3 to 18 fermions held together by gravity in two dimensions

N identical fermions move in the two-dimensional continuum at zero total momentum, with H = Σpᵢ²/2m + Σv(rᵢⱼ) over all pairs and v(r) = −1/r. Units are ħ = m = 1. All have the same spin. Bound the bottom E of the spectrum for N = 3, 5, 9 and 18.

Bounds are rounded outwards (lower ones down, upper ones up), with each boson energy in the summary rounded up; error margins can move even an exact value by one in its last digit. Gaps come from the printed numbers.

Pairs. At zero total momentum H is the sum over pairs of ap² + v with a = 2/N (Hall–Post), so an even pair is above that operator's lowest even level, and an odd pair above its lowest odd one (0 if there is none). Here every pair is odd.
Stars. H is also half the sum, over each choice of a central particle, of the others moving independently around it in ap² + v with a = 1/(N − 1) (Lévy-Leblond). They must fill its levels by Pauli's rule. Let Fₙ be the sum of the lowest n states; labels such as 1p count the levels within a partial wave. A spin state with n particles then contributes [(N − n)Fₙ + nFₙ₋₁]/2.
Upper bounds come from determinants of oscillator orbitals, the lowest being exp(−r²/2s), filled in the order x, y, xx, xy, …. With Q quanta, their internal kinetic energy is (Q + (N − 1))/2s, and their potential energy is a sum of Talmi integrals Iₖ, the means of v in the densities r²ᵏ exp(−r²/2s). As v is concave in r², any tangent α + λr² lies above it, and that solvable problem bounds E from the same side (envelope theory).

N = 3. At a = 2/3 the even and odd levels are −3/2 and −1/6. So E ≥ 3 × (−1/6) ≥ −0.500. At a = 1/2 the lowest states are at or above −2 (1s) and −2/9 (2s), so E ≥ 1.5 F₂ = 1.5 × (−20/9) ≥ −3.334. The determinant has Q = 2 and ⟨H⟩ = 2/s + 3I₁. At s = 4.53, I₀, I₁, … ≈ −0.5889, −0.2944, so ⟨H⟩ ≈ 0.442 − 0.883 and E ≤ −0.441. The tangent at r = 5.34 has α ≈ −0.2809 and λ ≈ 0.003284, so E ≤ 3α + 4√(6λ) ≤ −0.281.

N = 5. At a = 2/5 the even and odd levels are −5/2 and −5/18. So E ≥ 10 × (−5/18) ≥ −2.78. At a = 1/4 the lowest states are at or above −4 (1s) and −4/9 (2s, 1p ×2), so E ≥ 2.5 F₄ = 2.5 × (−16/3) ≥ −13.34. The determinant has Q = 6 and ⟨H⟩ = 5/s + (79/8)I₁ − (19/4)I₂ + (39/8)I₃. At s = 2.91, I₀, I₁, … ≈ −0.7347058, −0.3673529, −0.2755147, −0.2295955, so ⟨H⟩ ≈ 1.71821 − 3.43819 and E ≤ −1.71. The tangent at r = 5 has α ≈ −0.3000 and λ ≈ 0.004000, so E ≤ 10α + 10√(10λ) ≤ −0.99.

N = 9. At a = 2/9 the even and odd levels are −9/2 and −1/2. So E ≥ 36 × (−1/2) ≥ −18.0. At a = 1/8 the lowest states are at or above −8 (1s), −8/9 (2s, 1p ×2) and −8/25 (3s, 2p ×2, 1d ×2), so E ≥ 4.5 F₈ = 4.5 × (−896/75) ≥ −53.8. The determinant has Q = 17 and ⟨H⟩ = 12.5/s + (285/8)I₁ − 39I₂ + (459/8)I₃ − (147/4)I₄ + (75/4)I₅. At s = 1.62, I₀, I₁, … ≈ −0.9847, −0.4923, −0.3693, −0.3077, −0.2693, −0.2423, so ⟨H⟩ ≈ 7.7 − 15.4 and E ≤ −7.7. The tangent at r = 4.34 has α ≈ −0.3456 and λ ≈ 0.006116, so E ≤ 36α + 25√(18λ) ≤ −4.1.

N = 18. At a = 1/9 the even and odd levels are −9 and −1. So E ≥ 153 × (−1) ≥ −153. At a = 1/17 the lowest states are at or above −17 (1s), −17/9 (2s, 1p ×2), −17/25 (3s, 2p ×2, 1d ×2), −17/49 (4s, 3p ×2, 2d ×2, 1f ×2) and −17/81 (5s), so E ≥ 9 F₁₇ = 9 × (−81379/2835) ≥ −259. The determinant has Q = 55 and ⟨H⟩ ≈ 36/s − 75.31/√s. At s = 0.914, ⟨H⟩ ≈ 39.4 − 78.8 and E ≤ −39. The tangent at r = 3.98 has α ≈ −0.3769 and λ ≈ 0.007931, so E ≤ 153α + 72√(36λ) ≤ −19.

Summary. The first bound puts every pair in the even level. The gap is between the best lower bound and the upper one, relative to the size of the lower bound.
N | no Pauli rule | parity | stars | upper bound | gap
3 | −4.500 | −0.500 | −3.334 | −0.441 | 12% (parity)
5 | −25.00 | −2.78 | −13.34 | −1.71 | 38% (parity)
9 | −162.0 | −18.0 | −53.8 | −7.7 | 57% (parity)
18 | −1377 | −153 | −259 | −39 | 75% (parity)
Subtracting the energy of a Gaussian state of as many bosons proves that antisymmetry costs at least −0.500 + 3.534 = 3.034 for N = 3, −2.78 + 19.63 = 16.85 for N = 5, −18.0 + 127.2 = 109.2 for N = 9 and −153 + 1081 = 928 for N = 18.